Delsarte–Yudin bounds for 150 particles on the sphere S² with the Riesz repulsion 1/r⁵

N = 150 classical particles lie on the unit sphere in ℝ³, and r is the chord between two. The energy E sums 1/r⁵ over all 11175 pairs, and E₀ is its minimum.

Bounds are rounded outwards (lower ones down, upper ones up). Gaps come from the printed bounds.

With t = x·y = 1 − r²/2, a pair has f(t) = 1/(2 − 2t)^(5/2). The zonal polynomials of S² are P₁ = t, P₂ = (3t² − 1)/2, P₃ = (5t³ − 3t)/2, P₄ = (35t⁴ − 30t² + 3)/8, P₅ = (63t⁵ − 70t³ + 15t)/8, P₆ = (231t⁶ − 315t⁴ + 105t² − 5)/16, … By the addition theorem, each structure factor S_k = 1 + (1/75) Σ_pairs P_k(t) is a sum of squares. For h = Σ c_k P_k,
E = 11250 c₀ − 75 h(1) + Σ_pairs (f − h) + 75 Σ_(k≥1) c_k S_k,
so E₀ ≥ 11250 c₀ − 75 h(1) if h ≤ f and c₁, c₂, … ≥ 0.

Where should h touch f? The uniform moments are ⟨t^j⟩ = 0, 1/3, 0, 1/5, 0, 1/7, 0, 1/9, 0, … If S₁ to S_m vanished, a particle's 149 partners would have Σ t^j = 150⟨t^j⟩ − 1 = −1, 49, −1, 29, −1, 143/7, −1, 47/3, −1, … up to j = m. Rule m, the Gauss or Radau quadrature for these sums, puts w partners at each root t of a polynomial. As f's derivatives are nonnegative, its Hermite interpolant there is an h ≤ f. Each has c_k ≥ 0, and proves E₀ ≥ 75 Σ w f. The last column is the rule's own 1 + Σ w P_(m+1)(t), which no real configuration can make negative. The table skips some m, and its entries are calculated from the unrounded t and w.
m | polynomial | t (w) | f(t) | lower bound | S_(m+1)
1 | 149t + 1 | −0.007 (149) | 0.1738 | 1942 | −73
2 | (t + 1)(37t − 12) | −1 (37.24), 12/37 (111.76) | 0.03125, 0.4711 | 4035 | −81
3 | 73t² + t − 24 | −0.580 (74.48), 0.567 (74.52) | 0.05631, 1.429 | 8302 | −56
4 | (t + 1)(60t² − 23t − 12) | −1 (16.55), −0.295 (76.33), 0.678 (56.12) | 0.03125, 0.09265, 3.010 | 13236 | −60
5 | 235t³ + 5t² − 139t − 1 | −0.776 (41.37), −0.007 (66.19), 0.762 (41.44) | 0.04204, 0.1736, 6.406 | 20905 | −47
7 | 469t⁴ + 14t³ − 396t² − 6t + 39 | −0.862 (25.89), −0.345 (48.54), 0.330 (48.55), 0.848 (26.02) | 0.03736, 0.08426, 0.4807, 19.49 | 40170 | −41
14 | degree 8 | −1 (2.32), −0.889 (13.74), …, 0.452 (25.76), 0.751 (18.61), 0.937 (9.06) | 0.03125, 0.03606, …, 0.7949, 5.740, 179.3 | 132178 | −29
21 | degree 11 | −0.979 (3.95), −0.893 (8.92), …, 0.672 (14.44), 0.840 (10.58), 0.951 (6.08) | 0.03207, 0.03585, …, 2.871, 17.20, 339.5 | 173591 | −5.7
22 | degree 12 | −1 (0.89), −0.956 (5.46), …, 0.675 (14.21), 0.841 (10.49), 0.951 (6.06) | 0.03125, 0.03302, …, 2.934, 17.40, 340.7 | 173796 | 9.4
At m = 23, the rule has a root outside (−1, 1). Rule 22 has S₂₄ = 26, S₂₅ = −11, S₂₆ = −6.6, S₂₇ = 1.7, S₂₈ = −1.8.

For an explicit h of degree 5, round the nodes to −0.8, −0.8, 0, 0, 0.8, 0.8 (doubled where h is tangent). Calculated unrounded and shown to 5 decimals, f's divided differences are
order 0: 0.04067, 0.04067, 0.17678, 0.17678, 9.88212, 9.88212
order 1: 0.05648, 0.17014, 0.44194, 12.13168, 123.52647
order 2: 0.14207, 0.33976, 14.61217, 139.24349
order 3: 0.24711, 8.92026, 155.78916
order 4: 5.42072, 91.79306
order 5: 53.98272
h = 0.04067 + 0.05648(t + 0.8) + 0.14207(t + 0.8)² + 0.24711(t + 0.8)²t + 5.42072(t + 0.8)²t² + 53.98272(t + 0.8)²t²(t − 0.8)
= 0.17678 + 0.44194t − 23.63245t² − 25.62868t³ + 48.60689t⁴ + 53.98272t⁵
= 2.02067 + 8.20018 P₁ + 12.0204 P₂ + 13.74085 P₃ + 11.11015 P₄ + 6.85495 P₅.
Here f − h = (t + 0.8)²t²(t − 0.8)² f⁽⁶⁾(ξ)/720 ≥ 0, h(1) = 53.9472 and E₀ ≥ 18686.

Rule 22 violates S₂₅ ≥ 0. Linear programs go further, with h ≤ f proved in interval arithmetic.
degree | k > 22 held at S_k ≈ 0 | nearest shells t (w) with w ≥ 0.01, uncertified | lower bound | next S_k ≤ −0.002 (k ≤ 54) | seconds
25 | 25 | 0.675 (14.18), 0.841 (10.48), 0.951 (6.06) | 173813 | S₂₆ = −17 | 0.2
26 | 25, 26 | 0.676 (14.09), 0.841 (10.45), 0.951 (6.06) | 173857 | S₂₇ = −17 | 0.2
27 | 25, 26, 27 | 0.678 (13.9), 0.841 (10.41), 0.952 (6.05) | 173924 | S₂₈ = −15 | 0.3
28 | 25, 26, 27, 28 | 0.68 (13.53), 0.841 (10.35), 0.952 (6.04) | 174002 | S₂₉ = −16 | 0.2
54 | 25, 26, 27, 28, 29, 30, 31, 32, 33, 34, 35, 36, 37, 41, 42, 43, 44, 48, 49, 50, 51, 52, 53, 54 | 0.813 (5.68), 0.859 (5.63), 0.952 (5.9) | 175220 | – | 0.5

The best of 433 numerical descents has, numerically, the point group T, 13 kinds of site and the Delaunay coordinations 5 (×12), 6 (×138), with t from −1 to 0.959. Its verified energy gives 175220 ≤ E₀ ≤ 178928. Relative to the upper bound, the gap is 99% at degree 1, 98% at 2, 95% at 3, 93% at 4, 88% at 5, 78% at 7, 26% at 14, 3.0% at 21, 2.9% at 22, 2.9% at 25, 2.8% at 26, 2.8% at 27, 2.8% at 28 and 2.1% at 54.

Of the remaining gap of 3708, Σ (f − h) supplies 61.1% (all shares are uncertified, and from unrounded values). Here the trial's pairs are assigned to the relaxed optimum's nearest shell in t, for the first 7 of 23:
r | partners, relaxed | partners, trial | share of gap
0.310 | 5.90 | 5.92 | 50.8%
0.531 | 5.63 | 5.6 | 4.0%
0.611 | 5.68 | 6.08 | 0.6%
0.798 | 10.5 | 10 | 0.3%
0.896 | 5.22 | 6.16 | under 0.1%
1.013 | 3.60 | 4.16 | under 0.1%
1.061 | 11.1 | 9.6 | under 0.1%
The S_k supply 38.9%, with 22.3% from those that the next table leaves out. Forbidding P_k at degree 54 adds the last column to the relative gap. A 0 means zero within the solvers' tolerance.
k | c_k | relaxed S_k | trial S_k | share of gap | loss
1 | 114 | 0 | 0 | 0% | 98%
2 | 179 | 0 | 0 | 0% | 96%
18 | 28.1 | 0 | 0.098 | 5.5% | 7.0%
20 | 7.51 | 0 | 0.045 | 0.7% | 1.9%
21 | 3.04 | 0 | 0.71 | 4.4% | 0.51%
22 | 0 | 4.1 | 7.9 | 0% | 0
23 | 0 | 14 | 7.2 | 0% | 0
24 | 0 | 0.74 | 0.51 | 0% | 0
25 | 1.73 | 0 | 1.7 | 6.0% | 0.44%

No slack term can exceed the gap, so a ground state has every r ≥ 0.17 (by interval bounds on the last f − h; the trial's least is 0.286) and S₁ ≤ 3708/(75c₁) ≤ 0.44, or |Σx| ≤ 8.2.